Temple and Schur bounds for Mn₅ as a 5-site fragment of the triangular lattice

Sites 1, 3 are Mn⁴⁺ (s = 3/2); sites 2, 4, 5 are Mn³⁺ (s = 2). H = Σ J Sᵢ·Sⱼ over 5 bonds (model values, cm⁻¹):
J = 40 on 1–3, 1–4
J = 36 on 3–4
J = −8 on 2–5, 4–5
Bound E(S), the lowest energy of total spin S, and find the ground state's spin.

Bounds are rounded outwards (lower ones down, upper ones up), and the squared elements w and the terms of Schur's sum are rounded up. Errors and differences come from the printed numbers.

With S(…) summing spins, H is H₀ = 36 S₃·S₄ + 40 S₁·S(3,4) − 8 S₂·S₅ plus V = −8 S₄·S₅. If S(3,4), S(1,3,4) and S(2,5) have spins a, b and c, H₀ has Kambe's levels ε = −2 a(a+1) + 20 b(b+1) − 4 c(c+1) − 202.5. Also −8 S₄·S₅ ≥ −8×2×2 = −32.

By Weyl, a sector's nth level is at least its nth ε − 32; ρ is this bound for n = 2. Its first Kambe state has ⟨H⟩ = η ≥ E, where each bond of V adds J × projection factors × the dot product of the groups it joins. V's squared elements w to other states follow from 6j symbols, and only nonzero ones are listed. Temple gives E ≥ η − Σw/(ρ − η) if η < ρ. The Schur complement gives E ≥ L if L < ρ and Σ w/(ε − 32 − L) ≤ η − L.

S = 4, 45 multiplets: (a, b, c) = (3/2, 0, 4) at ε = −290, (5/2, 1, 4) at −260, (3/2, 1, 4) at −250, (1/2, 1, 4) at −244, …
  η = −290 + 0 = −290, and ρ = −292.
  To (5/2, 1, 4) at −260: w = 8²×7/2 = 224
  To (3/2, 1, 4) at −250: w = 8²×4 = 256
  To (1/2, 1, 4) at −244: w = 8²×5/2 = 160
  To (5/2, 1, 3) at −228: w = 8²×7/10 = 44.8
  To (3/2, 1, 3) at −218: w = 8²×4/5 = 51.2
  To (1/2, 1, 3) at −212: w = 8²×1/2 = 32
  Temple fails, as η ≥ ρ.
  Schur: L = −314.3 works, as 224/22.3 + 256/32.3 + 160/38.3 + 44.8/54.3 + 51.2/64.3 + 32/70.3 ≤ 10.05 + 7.93 + 4.18 + 0.83 + 0.8 + 0.46 = 24.25 ≤ 24.3.

S = 5, 33 multiplets: (a, b, c) = (5/2, 1, 4) at ε = −260, (3/2, 1, 4) at −250, (1/2, 1, 4) at −244, (7/2, 2, 4) at −194, …
  η = −260 − 8×(11/10)×(1/2)×4 = −277.6, and ρ = −282.
  To (3/2, 1, 4) at −250: w = 8²×63/50 = 80.64
  To (7/2, 2, 4) at −194: w = 8²×72/35 < 131.7
  To (5/2, 2, 4) at −180: w = 8²×3267/1750 < 119.5
  To (3/2, 2, 4) at −170: w = 8²×63/500 = 8.064
  To (7/2, 2, 3) at −162: w = 8²×24/35 < 43.89
  To (5/2, 2, 3) at −148: w = 8²×1089/1750 < 39.83
  To (3/2, 2, 3) at −138: w = 8²×21/500 = 2.688
  Temple fails, as η ≥ ρ.
  Schur: L = −291.1 works, as 80.64/9.1 + 131.7/65.1 + 119.5/79.1 + 8.064/89.1 + 43.89/97.1 + 39.83/111.1 + 2.688/121.1 ≤ 8.87 + 2.03 + 1.52 + 0.1 + 0.46 + 0.36 + 0.03 = 13.37 ≤ 13.5.

S = 3, 52 multiplets: (a, b, c) = (5/2, 1, 4) at ε = −260, (3/2, 0, 3) at −258, (3/2, 1, 4) at −250, (1/2, 1, 4) at −244, …
  η = −260 − 8×(11/10)×(1/2)×(−5) = −238, and ρ = −290.
  To (3/2, 0, 3) at −258: w = 8²×9/10 = 57.6
  To (3/2, 1, 4) at −250: w = 8²×63/32 = 126
  To (5/2, 1, 3) at −228: w = 8²×3267/2800 < 74.68
  To (3/2, 1, 3) at −218: w = 8²×243/800 = 19.44
  To (7/2, 2, 4) at −194: w = 8²×9/7 < 82.29
  To (5/2, 2, 4) at −180: w = 8²×3267/2800 < 74.68
  To (3/2, 2, 4) at −170: w = 8²×63/800 = 5.04
  To (7/2, 2, 3) at −162: w = 8²×3/49 < 3.919
  To (5/2, 2, 3) at −148: w = 8²×1089/19600 < 3.556
  To (3/2, 2, 3) at −138: w = 8²×3/800 = 0.24
  Temple fails, as η ≥ ρ.
  Schur: L = −291.7 works, as 57.6/1.7 + 126/9.7 + 74.68/31.7 + 19.44/41.7 + 82.29/65.7 + 74.68/79.7 + 5.04/89.7 + 3.919/97.7 + 3.556/111.7 + 0.24/121.7 ≤ 33.89 + 12.99 + 2.36 + 0.47 + 1.26 + 0.94 + 0.06 + 0.05 + 0.04 + 0.01 = 52.07 ≤ 53.7.

Diagonalization certifies −303.9423 ≤ E(4) ≤ −303.9422. Errors from that upper end, relative to η − E ≈ −290 + 303.9422 = 13.9422, with Schur and Ritz keeping the lowest Kambe states exactly:
  Weyl: ≥ −322 (130%)
  1 state: ≥ −314.3 (74%), ≤ −290 (100%)
  2 states: ≥ −310.7 (48%), ≤ −295.5 (61%)
  3 states: ≥ −306.5 (18%), ≤ −300.4 (25%)
  5 states: ≥ −304.45 (3.6%), ≤ −302.7 (8.9%)
  9 states: ≥ −304.033 (0.65%), ≤ −303.68 (1.9%)
  16 states: ≥ −303.9449 (0.019%), ≤ −303.928 (0.10%)
Second-order perturbation theory, −290 − 224/30 − 256/40 − 160/46 − 44.8/62 − 51.2/72 − 32/78 ≈ −309.2, is too low by 38% of η − E.

For other spins Weyl gives E(2) ≥ −266 from (3/2, 0, 2), E(1) ≥ −250 from (3/2, 0, 1), E(0) ≥ −242 from (3/2, 0, 0), and no less for the rest. So S = 4 is lowest, by between −291.7 + 303.9422 = 12.2422 and −277.6 + 303.9423 = 26.3423 cm⁻¹.